When does a Dirac level dive? Critical couplings of a Coulomb field with a cubic cap

In the continuum in three dimensions (ħ = c = 1, unit mass), the radial Dirac equations are G′ + κG/r = (1 + E − V)F and F′ − κF/r = (1 − E + V)G. Here V = −ζf, with f = (4 − r³)/3 for r < 1 and 1/r beyond. For κ = −1, 1 and −2, bound the ζ at which the lowest level reaches the lower continuum, E = −1. Errors are relative to that ζ.

Bounds are rounded outwards (lower ones down, upper ones up). Errors come from the printed numbers.

At E = −1, eliminating F leaves the form ∫[(G′ + κG/r)²/(ζf) + (2 − ζf)G²] dr, which is positive until the level dives. Completing the square with any y(r) gives ζ ≥ inf L, where L = (2 + y′ − 2κy/r)/((1 + y²)f). Setting the form to zero for a trial G, with averages in G², gives ζ ≤ (1 + √(1 + PK))/P, with P = ⟨f⟩ and K = ⟨(G′/G + κ/r)²/f⟩. From a simple start, and with coefficients from convex optimization, each step adds the term that does best and can be rounded and proved in interval arithmetic, with near ties going to the shorter formula. A few of the others, picked by rank, are compared with it, using unrounded and uncertified optima. The tables give L at a few radii, the lower bound's error, and the time to round and prove it. Errors are measured from the middle of a validated node count's interval.

Take κ = −1.
1. With y = 0.5, L = (2 + 1/r)/(1.25f) ≥ 2.23, tightest at r ≈ 0.77.
2. Adding r/√(4 + r²) removes 67% of the error. That gain would be 99% as large with ln(1 + 0.5r) and 44% with 1/(0.5 + r). The constant drops out. With y = 1.5r/√(4 + r²), y′ + 2y/r = 3(6 + r²)/(4 + r²)^(3/2) and L ≥ 2.61, tightest at r ≈ 0.86.
3. Adding r/(1 + r²) removes 70% of the error. That gain would be 98% as large with r/√(1 + r²) and under 1% with a constant. With y = 2.1r/√(4 + r²) − 0.49r/(1 + r²), y′ + 2y/r = 4.2(6 + r²)/(4 + r²)^(3/2) − 0.49(3 + r²)/(1 + r²)² and L ≥ 2.743, tightest at r ≈ 0.85.
4. Adding r e^(−0.5r) removes 42% of the error. That gain would be 25% as large with a constant and 25% with 1/(0.2 + r). The term r/√(4 + r²) drops out. With y = −1.74r/(1 + r²) + 2.593r e^(−0.5r), y′ + 2y/r = −1.74(3 + r²)/(1 + r²)² + 1.2965(6 − r)e^(−0.5r) and L ≥ 2.767, tightest at r ≈ 0.42, 0.85 and 1.9.
A node count gives 2.8002 < ζ < 2.8003.
step | L(0.2) | L(0.45) | L(0.78) | L(1.3) | L(2) | error | time
1 | 4.21 | 2.59 | 2.23 | 2.88 | 4.00 | 20% | 10 ms
2 | 3.11 | 2.88 | 2.63 | 2.88 | 3.13 | 6.8% | 50 ms
3 | 2.779 | 2.807 | 2.749 | 2.895 | 2.795 | 2.0% | 0.1 s
4 | 2.889 | 2.769 | 2.771 | 2.857 | 2.771 | 1.2% | 90 ms
G = r e^(−1.6r) has P ≈ 1.03638 and K = ⟨1.6²/f⟩ ≈ 2.74487, so ζ ≤ 2.857 (2.0%). G = r^(3/2) e^(−2.3r) has P ≈ 1.07366 and K = ⟨(0.5/r − 2.3)²/f⟩ ≈ 2.89372, so ζ ≤ 2.819 (0.67%).

Take κ = 1.
1. With y = −0.5, L = (2 + 1/r)/(1.25f) ≥ 2.23, tightest at r ≈ 0.77.
2. Adding 1/√r removes 96% of the error. That gain would be 99% as large with r/(0.2 + r). With y = 1.953 − 2.158/√r, y′ − 2y/r = −3.906/r + 5.395/r^(3/2) and L ≥ 3.303, tightest at r ≈ 0.40, 0.86 and 2.1.
A node count gives 3.3449 < ζ < 3.3450.
step | L(0.2) | L(0.47) | L(0.81) | L(1.3) | L(2) | error | time
1 | 4.21 | 2.54 | 2.24 | 2.88 | 4.00 | 33% | 9 ms
2 | 3.476 | 3.309 | 3.306 | 3.413 | 3.306 | 1.3% | 0.1 s
G = r² e^(−2.2r) has P ≈ 0.929241 and K = ⟨(3/r − 2.2)²/f⟩ ≈ 3.89481, so ζ ≤ 3.390 (1.3%). G = r^(5/2) e^(−2.7r) has P ≈ 0.939090 and K = ⟨(3.5/r − 2.7)²/f⟩ ≈ 3.87569, so ζ ≤ 3.359 (0.42%).

Take κ = −2.
1. With y = 0.7, L = (2 + 2.8/r)/(1.49f) ≥ 3.14, tightest at r ≈ 0.88.
2. Adding r/(0.25 + r²) removes 82% of the error. That gain would be 91% as large with r e^(−2r). With y = 2.07 − 1.607r/(0.25 + r²), y′ + 4y/r = 8.28/r − 6.428(5 + 12r²)/(1 + 4r²)² and L ≥ 3.63, tightest at r ≈ 0.49, 0.92 and 2.1.
3. Adding r e^(−10r) removes 58% of the error. That gain would be 71% as large with r/√(0.04 + r²). With y = 2.067 − 1.652r/(0.25 + r²) − 27r e^(−10r), y′ + 4y/r = 8.268/r − 6.608(5 + 12r²)/(1 + 4r²)² + 135(2r − 1)e^(−10r) and L ≥ 3.693, tightest at r ≈ 0.39, 0.91 and 2.1.
A node count gives 3.7387 < ζ < 3.7388.
step | L(0.3) | L(0.6) | L(0.91) | L(1.4) | L(2) | error | time
1 | 5.74 | 3.55 | 3.15 | 3.76 | 4.56 | 16% | 10 ms
2 | 4.49 | 3.67 | 3.63 | 3.70 | 3.64 | 2.9% | 90 ms
3 | 3.730 | 3.756 | 3.694 | 3.768 | 3.697 | 1.2% | 0.1 s
G = r² e^(−2.4r) has P ≈ 0.979662 and K = ⟨2.4²/f⟩ ≈ 6.44339, so ζ ≤ 3.782 (1.2%). G = r^(5/2) e^(−3r) has P ≈ 1.00195 and K = ⟨(0.5/r − 3)²/f⟩ ≈ 6.60265, so ζ ≤ 3.753 (0.38%).

The local and trial bounds alone prove that κ = −1 dives before κ = 1, and prove that κ = 1 dives before κ = −2.